Can H₆⁵⁺ as a piece of the body-centred cubic lattice hold together at any size?

Nuclei 1–6, each of charge 1, are fixed at (0,1,1), (1,0,0), (2,1,1), (3,2,0), (4,3,1) and (5,2,0), in units of a/√3. An electron in ℝ³, at distances r₁, …, r₆ from them, has H = −½Δ − 1/r₁ − … − 1/r₆ in atomic units. Does its ground energy E(a), plus the nuclear repulsion, ever fall below hydrogen's −0.5? If the charges are multiplied by t, below which t* does some size fall under the scaled atom's −0.5t²?

Bounds are rounded outwards (lower ones down, upper ones up), with coefficients of −1/a² rounded up and sizes after "up to" rounded down. The gap comes from the printed bounds.

The point group Ci makes the sites within {1,6}, {2,5} and {3,4} equivalent. The repulsion is u/a with u = 5/1 + 2/1.15 + 2/1.63 + 2/1.91 + 1/2.52 + 2/2.58 + 1/3, which with exact distances is between 10.5 and 10.6. So H₆⁵⁺ can be bound only where B = a(−0.5 − E) exceeds u.

Large a. For any vector field F, ‖∇ψ + Fψ‖² ≥ 0 shows that E is above the least value of W = potential + ½div F − ½F². Take F radial, of size Z(1 − r²/(0.5a)²), within 0.5a of each nucleus Z, and zero elsewhere. There the other charges Z′, at distances xa, attract by at most Φ/a + Gr/a², with Φ = Σ Z′/x and G = Σ Z′/(x(x − 0.5)). So W ≥ −Z²/2 − Φ/a − Gr/a² + (Z²r²/2 − 2Zr)/(0.5a)². Minimizing over r leaves −Z²/2 − Φ/a − (2 + 0.25G/Z)²/(0.5a²). Outside, W is harmonic, and it jumps up on leaving a sphere, so it is no lower. With exact distances and Φ and G rounded up, E is above the least of these:
site 1: Φ = 1/1 + 1/1.15 + 1/1.91 + 1/2.58 + 1/3 ≈ 3.11 and G = 1/(1×0.5) + 1/(1.15×0.655) + 1/(1.91×1.41) + 1/(2.58×2.08) + 1/(3×2.5) ≈ 4.02, giving −0.5 − 3.11/a − 18.1/a²;
site 2: Φ = 2/1 + 1/1.63 + 1/2.52 + 1/2.58 ≈ 3.4 and G = 2/(1×0.5) + 1/(1.63×1.13) + 1/(2.52×2.02) + 1/(2.58×2.08) ≈ 4.93, giving −0.5 − 3.4/a − 20.9/a²;
site 3: Φ = 2/1 + 1/1.15 + 1/1.63 + 1/1.91 ≈ 4.01 and G = 2/(1×0.5) + 1/(1.15×0.655) + 1/(1.63×1.13) + 1/(1.91×1.41) ≈ 6.24, giving −0.5 − 4.01/a − 25.4/a².

Small a. E rises with a (Lieb–Simon) from the united atom's −18, so B ≤ u up to a = 10.5/17.5 ≥ 0.6. Birman–Schwinger floors carry that on. They keep 3 shells of Sturmians a site, and overstate the attraction by giving all later shells the next one's strength, 1/4:
E(0.6) ≥ −6.34 covers a ≤ 10.5/5.84, so up to 1.7.
E(1.7) ≥ −3.26 covers a ≤ 10.5/2.76, so up to 3.8.
E(3.8) ≥ −2.55 covers a ≤ 10.5/2.05, so up to 5.1.
From 5.1 on, the large-a formula gives B ≤ 9.0 ≤ 10.5. So no size of this H₆⁵⁺ is bound. With 1 and 2 shells the steps only get to 1.8 and 3.4. It takes 3 steps with 3 shells (50 ms) and 2 steps with 4 shells (60 ms).

Charges times t, at size a/t, have t² times the energy and t³ times the repulsion, so t* = sup B/u. (Below it the cluster beats one atom and bare nuclei, though it may still break up in other ways.) The floors below use 9 shells, or where starred Neumann bracketing with a sphere around each nucleus. Between rows E rises, and a²E lies above its chord, being a minimum of functions linear in a. That gives a ceiling on B throughout the stretch from the row before. The last column, from Gaussians, is uncertified.
a | E ≥ | B ≤ | B ≤, throughout | B ≈
0.5 | −7.036 | 3.27 | 3.52 | 3.27
1 | −4.430 | 3.93 | 3.93 | 3.93
1.5 | −3.290 | 4.19 | 4.19 | 4.18
2 | −2.645 | 4.29 | 4.29 | 4.28
2.5 | −2.230 | 4.33 | 4.33 | 4.30
3 | −1.944 | 4.34 | 4.35 | 4.29
4 | −1.582 | 4.33 | 4.37 | 4.22
5 | −1.379 | 4.40 | 4.41 | 4.14
6 | −1.266 | 4.60 | 4.60 | 4.08
8 | −1.167 | 5.34 | 5.34 | 4.02
10 | −1.135 | 6.35 | 6.35 | 4.01
12 | −0.9983* | 5.98 | 6.35 | 4.00
Beyond 12, the large-a formula gives B ≤ 6.13. At a = 2.5 a Sturmian trial function has E ≤ −2.203, so B reaches 4.25. The ceiling 6.35 comes from 10 ≤ a ≤ 12, where B is really about 4.00, so most of the slack there is in the floors. So 4.25/10.6 ≤ t* ≤ 6.35/10.5, or t* is in [0.400, 0.605], a gap of 51% of the lower end.